Three-index conditions on a few orbitals: H₂GeSiH₂, (8e, 8o)

The model geometry is Cs, with these bond lengths in Å: Ge–Si 2.21; Si–H1, Si–H2 1.49; Ge–H3, Ge–H4 1.54. Angles: H1–Si–Ge 117°, H3–Ge–Si 119°. Dihedrals: H1–Si–Ge–H3 −43°, H2–Si–Ge–H3 −179°. H is the Coulomb Hamiltonian of 8 electrons in the 8 natural orbitals of a ¹A′ CASSCF/def2-SVP solution, with 21 inner orbitals (15 a′, 6 a″) kept full. This finite model is defined by its integrals in double precision, and its lower bounds say nothing about the continuum.

Orbitals (Cs labels; main atomic weights):
1 (a′): σ(Ge–Si, Si–H); Si 3s 49%, Ge 4p 20%
2 (a′): σ(Ge–Si, Si–H); Si 3p 42%, H1/H2 1s 31%
3 (a″): σ(Si–H); H1/H2 1s 57%, Si 3p 42%
4 (a′): π(Ge–Si); Si 3p 45%, Ge 4p 44%
5 (a′): π*(Ge–Si); Ge 4p 46%, Si 3p 44%
6 (a′): σ*(Ge–Si, Si–H); Si 3s 38%, H1/H2 1s 35%
7 (a″): σ*(Si–H); Si 3p 54%, H1/H2 1s 42%
8 (a′): σ*(Ge–Si); Si 3p 48%, Ge 4p 17%

The determinant Φ with occupations |22220000⟩ lies at −2366.1995 hartree. E is H's lowest singlet eigenvalue, in millihartree (mEh) from there, and −E will be called the correlation energy. On which orbitals must T1 and T2′ be imposed to mend the DQG lower bound?

Energy bounds are rounded outwards (lower ones down, upper ones up). The gaps and percentages that follow come from the printed numbers.

⟨H⟩ is linear in the one- and two-electron density matrices (the moments), so its minimum under conditions that every state obeys is a lower bound, here certified in interval arithmetic. The minimizing moments are called the optimum. With annihilators a, occupations n = a†a and their total N, ⟨B†B⟩ ≥ 0 for any linear combination B of monomials aa (D), a†a† (Q) or a†a (G). For aaa (T1) or a†aa (T2), the three-electron terms cancel in ⟨B†B + BB†⟩ ≥ 0. T2′ is ⟨B†B + CC†⟩ ≥ 0, where C is of type a†aa and B adds single annihilators to it. The moments are spin-invariant, and obey the sum rules ⟨X(N − 8)⟩ = ⟨XS_z⟩ = 0 for X = 1 or a†a.

Full CI (924 ¹A′ functions) gives a state Ψ with the leading weights |22220000⟩ 0.897, |22202000⟩ 0.064, |21211001⟩ 0.0045, |21120110⟩ 0.0044, |12211100⟩ 0.0029, |22020200⟩ 0.0028 and occupations 1.985, 1.976, 1.974, 1.855, 0.146, 0.030, 0.019, 0.017. Ψ proves E ≤ −73.7500 and is numerically exact, so a lower bound's gap to that is its own slack. DQG gives E ≥ −86.20 in 0.5 s, a gap of 12.45 mEh, or 17% of the correlation energy.

Restricted to k orbitals, T1 and T2′ are matrices with one row for each operator, or k(2k² − k + 1) spin-adapted rows. The DQG optimum, with (uncertified) occupations 1.975, 1.971, 1.971, 1.843, 0.158, 0.032, 0.025, 0.024, violates them by over 10⁻⁵ on 3 of the 28 pairs, 33 of the 56 triples and 69 of the 70 quadruples of orbitals. An eigenvalue is the least value of a condition's mean square over B with coefficients of norm 1. Each line below adds the conditions on one of the most violated sets to DQG, or on all sets of a size at once, as separate matrices.
orbitals | rows | lowest eigenvalue | E ≥ | DQG gap closed
{1,4} | 14 | −0.00070 | −86.18 | 0.2%
{1,8} | 14 | −0.00040 | −86.20 | 0%
{1,4,8} | 48 | −0.0028 | −86.08 | 1.0%
{1,2,5} | 48 | −0.0027 | −86.17 | 0.2%
{1,2,4} | 48 | −0.0027 | −86.05 | 1.2%
{1,4,5,6} | 116 | −0.0092 | −85.37 | 6.7%
{1,4,5,8} | 116 | −0.0052 | −85.80 | 3.2%
{1,2,4,5} | 116 | −0.0051 | −85.61 | 4.7%
{1,2,6,8} | 116 | −0.0050 | −85.69 | 4.1%
all pairs | 392 | – | −86.18 | 0.2%
all triples | 2688 | – | −85.68 | 4.2%
all quadruples | 8120 | – | −83.28 | 23%

Now grow the best of those quadruples, 1 [σ(Ge–Si, Si–H)], 4 [π(Ge–Si)], 5 [π*(Ge–Si)] and 6 [σ*(Ge–Si, Si–H)], by adding each time the orbital that exposes the lowest eigenvalue. The DQG optimum violates T1 on the set. Take B₁ = a₆↑a₄↑a₁↑ and B₂ = a₅↑a₄↑a₁↑ (braces are anticommutators).
rounded mean of | Ψ | DQG
{B₁†, B₁} = n₁↑n₄↑n₆↑ + (1−n₁↑)(1−n₄↑)(1−n₆↑) = 1 − n₁↑ − n₄↑ − n₆↑ + n₁↑n₄↑ + n₁↑n₆↑ + n₄↑n₆↑ | 0.0090 | 0.0046
{B₂†, B₂} = n₁↑n₄↑n₅↑ + (1−n₁↑)(1−n₄↑)(1−n₅↑) | 0.0013 | 0.0009
{B₁†, B₂} = [n₁↑n₄↑ − (1−n₁↑)(1−n₄↑)]a†₆↑a₅↑ = −(1 − n₁↑ − n₄↑)a†₆↑a₅↑ | 0.0023 | 0.0034
In the last column the cross term's size exceeds the Cauchy–Schwarz limit √(0.0046×0.0009) = 0.0020. For B = B₁ − 2B₂, ⟨B†B + BB†⟩ = 0.0046 + 4×0.0009 − 4×0.0034 = −0.0054, against 0.0050 in Ψ.
The DQG optimum violates T2′ on the set. For B = a†₁↓a₄↑a₁↑, {B†, B} = n₁↑(1−n₁↓)n₄↑ + (1−n₁↑)n₁↓(1−n₄↑) = n₁↓ − n₁↑n₁↓ + n₁↑n₄↑ − n₁↓n₄↑ has the mean 0.0031 in Ψ, but −0.0005 in that optimum. With 116 rows on {1,4,5,6} (0.4 s), E ≥ −85.37: 6.7% of the DQG gap is closed.

Adding orbital 2, 3, 7 or 8 would expose an eigenvalue of −0.0067, −0.0019, −0.0042 or −0.0050, so 2 [σ(Ge–Si, Si–H)] is next. The previous optimum violates T1 on the enlarged set. Take B₁ = a₆↓a₅↑a₂↑, B₂ = a₆↑a₅↑a₂↓ and B₃ = a₅↓a₅↑a₄↑.
rounded mean of | Ψ | optimum
{B₁†, B₁} = n₂↑n₅↑n₆↓ + (1−n₂↑)(1−n₅↑)(1−n₆↓) = 1 − n₂↑ − n₅↑ − n₆↓ + n₂↑n₅↑ + n₂↑n₆↓ + n₅↑n₆↓ | 0.00922 | 0.00841
{B₂†, B₂} = n₂↓n₅↑n₆↑ + (1−n₂↓)(1−n₅↑)(1−n₆↑) | 0.00624 | 0.00413
{B₃†, B₃} = n₄↑n₅↑n₅↓ + (1−n₄↑)(1−n₅↑)(1−n₅↓) | 0.00132 | 0.00119
{B₁†, B₂} = [n₅↑ + (1−n₅↑)]a†₂↑a†₆↓a₆↑a₂↓ = a†₂↑a†₆↓a₆↑a₂↓ | −0.00049 | 0.00053
{B₁†, B₃} = [n₅↑ + (1−n₅↑)]a†₂↑a†₆↓a₅↓a₄↑ = a†₂↑a†₆↓a₅↓a₄↑ | 0.00099 | 0.00227
{B₂†, B₃} = [n₅↑ + (1−n₅↑)]a†₂↓a†₆↑a₅↓a₄↑ = a†₂↓a†₆↑a₅↓a₄↑ | −0.00066 | −0.00192
For B = B₁ − B₂ − 3B₃, the last column gives ⟨B†B + BB†⟩ = 0.00841 + 0.00413 + 9×0.00119 − 2×0.00053 − 6×0.00227 − 6×0.00192 = −0.00295, against 0.01842 in Ψ.
The previous optimum violates T2′ on the enlarged set. Take B₁ = a†₁↓a₄↑a₂↑, B₂ = a†₂↓a₄↑a₁↑ and B₃ = a†₁↓a₂↑a₁↑.
rounded mean of | Ψ | optimum
{B₁†, B₁} = (1−n₁↓)n₂↑n₄↑ + n₁↓(1−n₂↑)(1−n₄↑) = n₁↓ − n₁↓n₂↑ − n₁↓n₄↑ + n₂↑n₄↑ | 0.0050 | 0.0047
{B₂†, B₂} = n₁↑(1−n₂↓)n₄↑ + (1−n₁↑)n₂↓(1−n₄↑) | 0.0081 | 0.0047
{B₃†, B₃} = n₁↑(1−n₁↓)n₂↑ + (1−n₁↑)n₁↓(1−n₂↑) | 0.0038 | 0.0029
{B₁†, B₂} = −[n₄↑ + (1−n₄↑)]a†₂↑a†₂↓a₁↓a₁↑ = −a†₂↑a†₂↓a₁↓a₁↑ | −0.0025 | −0.0038
{B₁†, B₃} = −[(1−n₁↓)n₂↑ − n₁↓(1−n₂↑)]a†₄↑a₁↑ = (n₁↓ − n₂↑)a†₄↑a₁↑ | −0.0006 | −0.0029
{B₂†, B₃} = [n₁↑ + (1−n₁↑)]a†₁↓a†₄↑a₂↓a₂↑ = a†₁↓a†₄↑a₂↓a₂↑ | −0.0005 | −0.0012
For B = B₁ + B₂ + B₃, the last column gives ⟨B†B + BB†⟩ = 0.0047 + 0.0047 + 0.0029 − 2×0.0038 − 2×0.0029 − 2×0.0012 = −0.0035, against 0.0097 in Ψ. With 230 rows on {1,2,4,5,6} (1 s), E ≥ −84.13: 17% of the DQG gap is closed.

Adding orbital 3, 7 or 8 would expose an eigenvalue of −0.0042, −0.0040 or −0.0086, so 8 [σ*(Ge–Si)] is next. The previous optimum violates T1 on the enlarged set. Take B₁ = a₅↑a₂↑a₁↑, B₂ = a₆↑a₄↑a₁↑ and B₃ = a₈↑a₄↑a₁↑.
rounded mean of | Ψ | optimum
{B₁†, B₁} = n₁↑n₂↑n₅↑ + (1−n₁↑)(1−n₂↑)(1−n₅↑) = 1 − n₁↑ − n₂↑ − n₅↑ + n₁↑n₂↑ + n₁↑n₅↑ + n₂↑n₅↑ | 0.0689 | 0.0733
{B₂†, B₂} = n₁↑n₄↑n₆↑ + (1−n₁↑)(1−n₄↑)(1−n₆↑) | 0.0090 | 0.0063
{B₃†, B₃} = n₁↑n₄↑n₈↑ + (1−n₁↑)(1−n₄↑)(1−n₈↑) | 0.0051 | 0.0040
{B₁†, B₂} = [n₁↑ + (1−n₁↑)]a†₂↑a†₅↑a₆↑a₄↑ = a†₂↑a†₅↑a₆↑a₄↑ | 0.0064 | 0.0064
{B₁†, B₃} = [n₁↑ + (1−n₁↑)]a†₂↑a†₅↑a₈↑a₄↑ = a†₂↑a†₅↑a₈↑a₄↑ | 0.0123 | 0.0162
{B₂†, B₃} = [n₁↑n₄↑ − (1−n₁↑)(1−n₄↑)]a†₆↑a₈↑ = −(1 − n₁↑ − n₄↑)a†₆↑a₈↑ | −0.0022 | −0.0026
For B = B₁ − 2B₂ − 3B₃, the last column gives ⟨B†B + BB†⟩ = 0.0733 + 4×0.0063 + 9×0.0040 − 4×0.0064 − 6×0.0162 − 12×0.0026 = −0.0195, against 0.0250 in Ψ.
The previous optimum violates T2′ on the enlarged set. Take B₁ = a†₂↓a₈↑a₆↑, B₂ = a†₆↓a₈↑a₂↑ and B₃ = a†₈↓a₈↑a₂↑.
rounded mean of | Ψ | optimum
{B₁†, B₁} = (1−n₂↓)n₆↑n₈↑ + n₂↓(1−n₆↑)(1−n₈↑) = n₂↓ − n₂↓n₆↑ − n₂↓n₈↑ + n₆↑n₈↑ | 0.97153 | 0.97612
{B₂†, B₂} = n₂↑(1−n₆↓)n₈↑ + (1−n₂↑)n₆↓(1−n₈↑) | 0.00555 | 0.00262
{B₃†, B₃} = n₂↑n₈↑(1−n₈↓) + (1−n₂↑)(1−n₈↑)n₈↓ | 0.00363 | 0.00134
{B₁†, B₂} = −[n₈↑ + (1−n₈↑)]a†₆↑a†₆↓a₂↓a₂↑ = −a†₆↑a†₆↓a₂↓a₂↑ | 0.04008 | 0.04660
{B₁†, B₃} = −[n₈↑ + (1−n₈↑)]a†₆↑a†₈↓a₂↓a₂↑ = −a†₆↑a†₈↓a₂↓a₂↑ | 0.00031 | 0.00350
{B₂†, B₃} = −[n₂↑n₈↑ − (1−n₂↑)(1−n₈↑)]a†₈↓a₆↓ = (1 − n₂↑ − n₈↑)a†₈↓a₆↓ | −0.00103 | −0.00115
For B = B₁ − 15B₂ − 11B₃, the last column gives ⟨B†B + BB†⟩ = 0.97612 + 225×0.00262 + 121×0.00134 − 30×0.04660 − 22×0.00350 − 330×0.00115 = −0.12674, against 1.11039 in Ψ. With 402 rows on {1,2,4,5,6,8} (2.1 s), E ≥ −79.91: 51% of the DQG gap is closed.

Adding orbital 3 or 7 would expose an eigenvalue of −0.0054 or −0.0046, so 3 [σ(Si–H)] is next. With 644 rows on {1,2,3,4,5,6,8} (3.4 s), E ≥ −78.15: 65% of the DQG gap is closed.

Orbital 7 [σ*(Si–H)] comes last. With 968 rows on {1,2,3,4,5,6,7,8} (8.1 s), E ≥ −73.9457: 98% of the DQG gap is closed, and 0.1957 mEh (0.27% of the correlation energy) is left.

So 6 of the 8 orbitals, with 42% of the rows, bring 51% of what all 8 gain.